Three qubits on a chain with ZZ coupling, and two modes with longitudinal and transverse coupling

With Pauli matrices X, Y, Z and untruncated oscillators a and b, in units of a's quantum,
H = 0.5(Z₁ + Z₂) + Z₃ + Z₁Z₂ + Z₂Z₃ + a†a + b†b + (0.15(Z₁ + Z₃) − 0.3Z₂)(a + a†) + 0.5(X₁ − X₂ + X₃)(b + b†).
Bound the ground energy E from below, by sums of squares and by constraints on the ground state's moments.

Bounds are rounded outwards (lower ones down, upper ones up). Gaps and percentages come from the printed numbers, unless stated otherwise.

H is real and commutes with Z₁Z₂Z₃(−1)^(b†b). A Ritz state with up to 16 quanta gives E ≤ −3.59824678, which is S ≈ 0.598 below the uncoupled level at −3.000. Dropping the squares A†A with A = 0.15(Z₁ + Z₃) − 0.3Z₂ + a and A†A with A = 0.5(X₁ − X₂ + X₃) + b leaves −0.885 + 0.5(Z₁ + Z₂) + Z₃ + 0.5(X₁X₂ − X₁X₃ + X₂X₃) + 1.09(Z₁Z₂ + Z₂Z₃) − 0.045Z₁Z₃, so E ≥ −4.3791, a gap of 1.3 S.

Any other squares A†A may be dropped too, if what remains acts on the qubits alone. Letting A combine a, a†, b, b† and qubit operators of the same symmetry gives −3.6340, closing 95% of that gap. Further terms in A, the best pair first, with the runners-up in brackets:
X₂b and X₂b†: −3.6211, 97% closed (in their place, the pair with X₂a would reach about −3.6211 and that with X₁b −3.6220).
Z₂a and Z₂a†: −3.6072, 99% closed (in their place, the pair with Z₂Z₃a would reach about −3.6107 and that with iY₂b −3.6111).
iY₂b and iY₂b†: −3.5998, 99.8% closed (in their place, the pair with Z₁X₂Z₃b would reach about −3.6022 and that with Z₁X₂b −3.6023).

Pruned and rounded, such a certificate is H = R + Σ Qᵢⱼvᵢ†vⱼ, with Q positive semidefinite and given by its lower triangle:
v = (1, X₁X₂, Y₁Y₂, Z₁Z₂, X₂X₃, iX₂Y₃, Z₂Z₃, a, Z₂a, X₂b, X₂b†),
Q = [0.354; −0.263, 0.268; 0.255, −0.262, 0.295; −0.141, 0.098, −0.11, 0.066; −0.265, 0.268, −0.267, 0.1, 0.273; 0.18, −0.185, 0.207, −0.078, −0.188, 0.148; 0.224, −0.276, 0.309, −0.094, −0.282, 0.219, 0.351; 0, 0, 0, 0, 0, 0, 0, 0.002; −0.3, 0, 0, 0.15, 0, 0, 0.15, 0, 0.998; −0.35, 0.34, −0.223, 0.084, 0.334, −0.157, −0.235, 0, 0, 0.781; −0.15, 0.16, −0.223, 0.084, 0.166, −0.157, −0.235, 0, 0, 0, 0.219].
Expanding reproduces H's terms with oscillators, for example:
Z₁a: 0.15
Z₂a: −0.3
Z₃a: 0.15
X₁b: 0.34 + 0.16 = 0.5
X₂b: −0.35 − 0.15 = −0.5
X₃b: 0.334 + 0.166 = 0.5
a†a: 0.002 + 0.998 = 1
b†b: 0.781 + 0.219 = 1
iY₃b: 0.157 − 0.157 = 0
iY₁Z₂b: 0.223 − 0.223 = 0
What remains is R = −1.974 + 0.5(Z₁ + Z₂) + 0.624Z₃ + 0.306X₁X₂ − 0.314Y₁Y₂ + 0.758Z₁Z₂ − 0.536X₁X₃ + 0.188Z₁Z₃ + 0.53X₂X₃ − 0.564Y₂Y₃ + 0.552Z₂Z₃ − 0.414Y₁Z₂Y₃ − 0.156Z₁Y₂Y₃, whose lowest eigenvalue gives E ≥ −3.746. This short version closes 81% of the first gap.

Allowing every A that is linear in the oscillators is the same as minimizing ⟨H⟩ over moments of degree 2 with all ⟨A†A⟩ ≥ 0, and gives −3.598275. An eigenstate also has ⟨[H, O]⟩ = 0, which that optimum violates. Of the most violated cases, these four gain most, with shares from unrounded bounds:
[H, X₁X₂a] = −0.3iX₁Y₂ + 0.15iY₁X₂ − 0.15X₁X₂Z₃ − X₁X₂a + i(X₁Y₂a + Y₁X₂a) + 2iX₁Y₂Z₃a − 0.6i(X₁Y₂a² + X₁Y₂a†a) + 0.3i(Y₁X₂a² + Y₁X₂a†a) has the mean 0.0011. Imposed alone, it closes 1.0% of what is left.
[H, Y₁Y₂Z₃a] = −0.15Y₁Y₂ − 0.15iX₁Y₂Z₃ + 0.3iY₁X₂Z₃ − 2iY₁X₂a − i(X₁Y₂Z₃a + Y₁X₂Z₃a) − Y₁Y₂Z₃a − 0.3i(X₁Y₂Z₃a² + X₁Y₂Z₃a†a) + 0.6i(Y₁X₂Z₃a² + Y₁X₂Z₃a†a) − i(Y₁Y₂Y₃ab + Y₁Y₂Y₃b†a + Y₁Z₂Z₃ab + Y₁Z₂Z₃b†a − Z₁Y₂Z₃ab − Z₁Y₂Z₃b†a) has the mean −0.0013. Imposed alone, it closes 1.0% of what is left.
[H, X₁X₂Z₃a] = −0.15X₁X₂ − 0.3iX₁Y₂Z₃ + 0.15iY₁X₂Z₃ + 2iX₁Y₂a − X₁X₂Z₃a + i(X₁Y₂Z₃a + Y₁X₂Z₃a) − 0.6i(X₁Y₂Z₃a² + X₁Y₂Z₃a†a) + 0.3i(Y₁X₂Z₃a² + Y₁X₂Z₃a†a) − i(X₁X₂Y₃ab + X₁X₂Y₃b†a) has the mean −0.0010. Imposed alone, it closes under 1% of what is left.
[H, iY₁X₂a] = 0.15X₁X₂ + 0.3Y₁Y₂ − 0.15iY₁X₂Z₃ + X₁X₂a − Y₁Y₂a − iY₁X₂a − 2Y₁Y₂Z₃a + 0.3(X₁X₂a² + X₁X₂a†a) + 0.6(Y₁Y₂a² + Y₁Y₂a†a) − Z₁X₂ab − Z₁X₂b†a has the mean −0.0013. Imposed alone, it closes under 1% of what is left.
A ground state has ⟨O†[H, O]⟩ ≥ 0 as well, since O cannot lower its energy. The cases that limit the fourth moments are
O = a²: ⟨0.3(Z₁a†²a + Z₃a†²a) − 0.6Z₂a†²a + 2a†²a²⟩ ≤ 0.
O = ab: ⟨0.5(X₁a†b†a − X₂a†b†a + X₃a†b†a) + 0.15(Z₁a†b†b + Z₃a†b†b) − 0.3Z₂a†b†b + 2a†b†ab⟩ ≤ 0.
O = b²: ⟨X₁b†²b − X₂b†²b + X₃b†²b + 2b†²b²⟩ ≤ 0.

In the table O runs over the products whose commutator fits the degree, and ⟨Oᵢ†[H, Oⱼ]⟩ is a positive matrix.
constraints | moments | lower bound | gap/S | time
degree 2: squares | 251 | −3.598275 | 4.7e-5 | 0.1 s
and [H, O] | 251 | −3.5982566 | 1.6e-5 | 0.1 s
and O†[H, O] | 251 | −3.5982566 | 1.6e-5 | 0.3 s
degree 4: squares alone | 1143 | −3.598275 | 4.7e-5 | 5 s
and O†[H, O] for O = a², ab, b² | 1143 | −3.598259 | 2.0e-5 | 5 s
and [H, O] | 1143 | −3.5982495 | 4.5e-6 | 6 s
and O†[H, O] | 1143 | −3.59824680* | 3.3e-8 | 40 s
*Proved, but the solver was too inaccurate to tell whether these constraints give more.
Squares of degree 4 alone gain nothing, as their quartic terms cannot cancel. The solver's residuals are bounded with the ground state's ‖aᵏψ‖ ≤ 0.6ᵏ and ‖bᵏψ‖ ≤ 1.5ᵏ, which follow from taking those powers for O. Maximizing ⟨H⟩ under the last row's constraints gives E ≤ −3.5982466 with no trial state.

With ⟨H⟩ held below the Ritz bound, the sixth row encloses these moments of the equal mixture of ground states:
moment | first row's optimum (uncertified) | proved
⟨Z₁⟩ | −0.904 | [−0.9037, −0.9036]
⟨Z₂⟩ | 0.896 | [0.8955, 0.8957]
⟨Z₃⟩ | −0.936 | [−0.9366, −0.9365]
⟨Z₁Z₂⟩ | −0.866 | [−0.8659, −0.8658]
⟨Z₂Z₃⟩ | −0.876 | [−0.8762, −0.8761]
⟨Z₁a⟩ | −0.512 | [−0.5116, −0.5115]
⟨Z₂a⟩ | 0.514 | [0.5141, 0.5142]
⟨Z₃a⟩ | −0.523 | [−0.5227, −0.5226]
⟨X₁b⟩ | −0.293 | [−0.2932, −0.2930]